Casimir inequalities for a spin-(2, 1) Heisenberg strip with two sites, one hexagon and two heptagons per cell

Each cell n ∈ ℤ has spins aₙ and bₙ of lengths 2 and 1 (ħ = 1), and

H = Σₙ [aₙ·bₙ₊₁ + bₙ·aₙ₊₂ + aₙ·aₙ₊₂].

Bound the ground-state energy per cell, e, in exact rationals by adding angular momenta.

Bounds are rounded outwards (lower ones down, upper ones up), but a fraction's decimal after ≈ is rounded to the nearest. The gap and percentages come from the printed bounds, and the one after “at most” is rounded up.

Averaged over n, let x = ⟨aₙ·bₙ₊₁ + bₙ·aₙ₊₂⟩/2 and y = ⟨aₙ·aₙ₊₂⟩, so that e = 2x + y. A block here is two groups of spins, with one coupling inside each and one between them. The pairs in a group of total length A add up to [A(A + 1) − Σs(s + 1)]/2, and groups of lengths A ≥ B have a scalar product in [−B(A + 1), AB]. A block's lowest level, averaged over its images under the lattice's symmetries, is a linear inequality on the means, and a linear program combines these.

Single bonds give x ≥ −3 and y ≥ −6, so e ≥ −6 − 6 = −12.

Blocks of three spins:
- b₂·(a₁ + a₄) ≥ −1×(4 + 1), so x ≥ −5/2 (the last optimum had −3).
- a₃·(a₁ + a₅) ≥ −2×(4 + 1), so y ≥ −5 (was −6).
Then e = 2x + y ≥ −5 − 5 = −10. An optimal point is x = −5/2, y = −5.

Blocks of four spins:
- a₃·(a₁ + b₁ + a₅) ≥ −2×(5 + 1), so x + 2y ≥ −12 (was −25/2).
Then e = (3/2)x + (1/2)(x + 2y) ≥ −15/4 − 6 = −39/4 = −9.75. An optimal point is x = −5/2, y = −19/4.

Blocks of five spins:
- a₃·(a₁ + b₁ + b₄ + a₅) ≥ −2×(6 + 1), so x + y ≥ −7 (was −29/4).
Then e = x + (x + y) ≥ −5/2 − 7 = −19/2 = −9.5. An optimal point is x = −5/2, y = −9/2. Such blocks of six gain nothing in x and y alone.

Bring in the uncoupled p = ⟨aₙ·bₙ + bₙ·aₙ₊₁⟩/2, q = ⟨aₙ·bₙ₊₂ + bₙ·aₙ₊₃⟩/2, r = ⟨aₙ·aₙ₊₃⟩ and t = ⟨aₙ·bₙ₊₃ + bₙ·aₙ₊₄⟩/2, which must cancel in the end:
- With b₁ + a₃ of length 1, 2 or 3, 2 (a₁ + a₅)·(b₁ + a₃) + 5 b₁·a₃ is at least −10 − 15 = −25, −20 − 5 = −25 or −30 + 10 = −20, so 5x + 4y + 2p + 2t ≥ −25.
- With a₁ + a₄ of length 0, 1, 2, 3 or 4, 4 b₂·(a₁ + a₄) + a₁·a₄ is at least −6, −13, −15, −16 or −16, so 8x + r ≥ −16.
- With a₁ + a₃ of length 0, 1, 2, 3 or 4, −2 b₃·(a₁ + a₃) + a₁·a₃ is at least −6, −7, −7, −6 or −4, so y − 2p − 2q ≥ −7.
- With b₁ + a₄ of length 1, 2 or 3, −3 a₁·(b₁ + a₄) + 2 b₁·a₄ is at least −6 − 6 = −12, −12 − 2 = −14 or −18 + 4 = −14, so −3p + 2q − 3r ≥ −14.
- With a₄ + b₄ of length 1, 2 or 3, −3 a₁·(a₄ + b₄) + 2 a₄·b₄ is at least −6 − 6 = −12, −12 − 2 = −14 or −18 + 4 = −14, so 2p − 3r − 3t ≥ −14.
Then e = (83/97)(x + y) + (3/97)(5x + 4y + 2p + 2t) + (12/97)(8x + r) + (2/97)(y − 2p − 2q) + (2/97)(−3p + 2q − 3r) + (2/97)(2p − 3r − 3t) ≥ −581/97 − 75/97 − 192/97 − 14/97 − 28/97 − 28/97 = −918/97 ≈ −9.4639. An optimal point is x = −239/97, y = −440/97, p = 517/485, q = 161/970, r = 360/97, t = 808/485.

All two-group blocks of up to six among nine consecutive spins (ordered a₁, b₁, a₂, …), with 12 unknowns, give e ≥ −8.9054 from 12 inequalities, a separate certificate that is not printed. The uncoupled p, q, r and t were picked with hindsight, by trying subsets of the means in this program's certificate.

From above, take products of blocks in which two groups at full length are coupled to their least total spin. The projection theorem gives the moments, and a bond between blocks has their product. Periods of 1, 2, 3 and 4 cells were searched.
- Single spins, repeated every four cells: point a₁, b₁, a₂, b₄ up and b₂, a₃, b₃, a₄ down. Then x = (−6×2 + 2×2)/8 = −1 and y = −4, so e ≤ −6.
- Pairs: nothing lower was found.
- Up to five spins, repeated every four cells: couple a₄ + a₇ (spin 4) with b₅ to total spin 3, pointing down, so that, for example, ⟨a₄·b₅⟩ = −5/2, ⟨aᶻ₄⟩ = −15/8 and ⟨bᶻ₅⟩ = 3/4; point a₁, a₂ up and b₂, b₃, b₄ down. Then x = (−4×2 + 2×15/8 − 2×5/2)/8 = −37/32 and y = −15/4, so e ≤ −97/16 = −6.0625.

Numerically, locally translation-invariant density matrices on 6 spins certify e ≥ −9.509 (1 s for the best cluster tried), and a matrix-product state of bond dimension 32 certifies e ≤ −7.936 (3 s). The gap between the rational bounds −8.9054 (from all two-group blocks) and −97/16 is 2.84, about 36% of |e| ≈ 7.936. By the numerical bounds, the rational lower bound's own error is at most 35% of that gap.

The matrix-product state has x = −1.901, y = −4.134, p = 1.249, q = −0.748, r = 1.274 and t = 1.575 (uncertified). Its excess over −918/97, which includes its own error, is the sum of each inequality's slack times its multiplier:

inequality | slack | multiplier | product
x + y ≥ −7 | 0.965 | 83/97 | 0.826
5x + 4y + 2p + 2t ≥ −25 | 4.607 | 3/97 | 0.142
8x + r ≥ −16 | 2.066 | 12/97 | 0.256
y − 2p − 2q ≥ −7 | 1.864 | 2/97 | 0.038
−3p + 2q − 3r ≥ −14 | 4.935 | 2/97 | 0.102
2p − 3r − 3t ≥ −14 | 7.951 | 2/97 | 0.164

These products, from the rounded means, add up to 1.528.

With coupling J on the y bonds, e = 2x + Jy. Leaving out the uncoupled pairs, the inequalities above give:

J | optimal x, y | e ≥
0 to 2 | −5/2, −9/2 | −5 − (9/2)J
2 to 4 | −2, −5 | −4 − 5J